Eleven spin-½ electrons on Haldane's sphere at 2l = 9 with V₀ repulsion, total spin 1/2

N = 11 spin-½ electrons share the 10 orbitals of one Landau level on a sphere, a finite shell with l = 9/2. That is one flux quantum below the value 2l = N − 1 of the ferromagnetic ν = 1 state. With n_m the number of pairs of angular momentum 2l − m (spin triplets for odd m, singlets otherwise), and Haldane's pseudopotentials V_m as coefficients,
H = n₀.
Bound the lowest energy E with total spin S = 1/2.

After allowing for any numerical error, bounds are rounded outwards (lower ones down, upper ones up), and the certificate's constant down. Gaps come from the printed numbers.

The 10 numbers n_m ≥ 0 sum to 55, of which S(S + 1)/2 + 3N(N − 2)/8 = 75/2 are triplets. Spread evenly over the pair states they give 6.0455, the mean energy of all 27,720 states with S = S_z = 1/2. The best S = 1/2 vector in 3,067 occupation states (0.3 s) gives E ≤ 1.9001. Gaps to the upper bound are given as shares of the 4.1454 gained below that mean.

Minimizing ⟨H⟩ over mean n_m, under conditions that every state obeys, bounds E from below. The rank-k density multipole has the square G_k = 11 + 2 Σ R_k(m) n_m ≥ 0, where the 6j symbol in R_k(m) = 10(−1)^m{9/2 9/2 9−m; 9/2 9/2 k} makes it a polynomial in x = (9 − m)(10 − m)/49.5 − 1: R₁ = x, R₂ = (99 x² + 2 x − 33)/64. The spin density gives G′_k = 33 + 2 (Σ_triplet − 3 Σ_singlet) R_k n_m ≥ 0. The nine holes form h_m = n_m − (1/10) w_m ≥ 0 pairs in a channel of w_m states, so n₀ ≥ 19/10, n₁ ≥ 51/10, n₂ ≥ 3/2 and so on.
The G_k with k ≤ 3 leave the bound at the trivial 0.
With G₁, …, G₄ alone, the minimum 0.2882 has n₀ ≈ 0.2882, n₁ ≈ 22.58, n₃ ≈ 4.08, n₄ ≈ 17.21, n₅ ≈ 5.54 and n₉ ≈ 5.30, where R₄ ≈ 0.126, −0.434, 0.382, −0.020, −0.408, 1.000 and G₁ = G₂ = G₃ = G₄ = 0.
With G₁, …, G₅ alone, the minimum 0.9661 has n₀ ≈ 0.966198, n₁ ≈ 20.12, n₃ ≈ 13.80, n₄ ≈ 7.29, n₆ ≈ 7.59, n₇ ≈ 3.57 and n₈ ≈ 1.65, where R₅ ≈ 0.042, −0.238, −0.121, −0.395, 0.451, 0.288, −0.394 and G₁ = G₂ = G₃ = G₄ = G₅ = 0.
With G₁, …, G₆ alone, the minimum 1.0420 has n₀ ≈ 1.042, n₁ ≈ 19.64, n₂ ≈ 1.01, n₃ ≈ 13.70, n₄ ≈ 5.01, n₅ ≈ 1.74, n₆ ≈ 10.43 and n₉ ≈ 2.42, where R₆ ≈ 0.010, −0.087, 0.288, −0.425, 0.121, 0.382, −0.186, 1.000 and G₁ = G₂ = G₃ = G₄ = G₅ = G₆ = 0.
With G₁, …, G₈ alone, the minimum 1.0499 has n₀ ≈ 1.0499, n₁ ≈ 19.57, n₂ ≈ 1.24, n₃ ≈ 13.45, n₄ ≈ 4.45, n₅ ≈ 3.89, n₆ ≈ 7.94, n₈ ≈ 2.82 and n₉ ≈ 0.593, where R₇ ≈ 0.002, −0.021, 0.105, −0.288, 0.438, −0.258, −0.261, 0.131, −1.000 and G₁ = G₂ = G₃ = G₄ = G₅ = G₆ = G₇ = 0.
Each row gives the bound, and the multipole that its minimum violates most (relative to its constant term), both from unrounded n_m.
conditions | E ≥ | gap | worst multipole | time
G_k, k ≤ 3 | 0.0000 | 46% | G₄ = −17 | <1 ms
G_k, k ≤ 4 | 0.2882 | 39% | G₅ = −25 | <1 ms
G_k, k ≤ 5 | 0.9661 | 23% | G₆ = −8.3 | 1 ms
G_k, k ≤ 6 | 1.0420 | 21% | G₇ = −4.3 | 1 ms
G_k, k ≤ 8 | 1.0499 | 21% | G′₂ = −9.4 | 1 ms
all G_k, G′_k | 1.0511 | 20% | all ≥ 0 | 3 ms
+ holes | 1.9000 | 0.0024% | all ≥ 0 | 5 ms

A rounded certificate for the full linear program subtracts
h₀
from H, leaving the constant 1.900000 and pair energies ≥ 0.000000. So E ≥ 0 + 1.900000 ≥ 1.9000.

In all, 1.9000 ≤ E ≤ 1.9001.

The mean n_m at each optimum, and the structure factor from all the unrounded n_m (uncertified):
m | x | spread evenly | linear program | best trial
0 | 0.82 | 6.05 | 1.90 | 1.90
1 | 0.45 | 14.17 | 16.23 | 17.18
2 | 0.13 | 4.77 | 5.92 | 4.35
3 | −0.15 | 10.83 | 9.55 | 10.82
4 | −0.39 | 3.50 | 8.67 | 5.05
5 | −0.60 | 7.50 | 2.92 | 6.13
6 | −0.76 | 2.23 | 0.70 | 4.16
7 | −0.88 | 4.17 | 8.51 | 2.85
8 | −0.96 | 0.95 | 0.31 | 2.04
9 | −1.00 | 0.83 | 0.30 | 0.52
G_k/11 for k = 1, …, 9, linear program: 0, 0, 0, 0.52, 0.39, 0, 1.78, 0.82, 0.17.
Best trial: 0.003, 0.06, 0.11, 0.19, 0.29, 0.42, 0.57, 0.77, 1.03.

The same conditions, spin by spin:
S | E ≥ | E ≤
1/2 | 1.9000 | 1.9001
3/2 | 1.8999 | 1.9001
5/2 | 1.8999 | 1.9001
7/2 | 1.8999 | 1.9001
9/2 | 1.8999 | 1.9001
No spin is excluded for the ground state. A Zeeman term −B S_z forces S = 9/2 when B > 0.0002.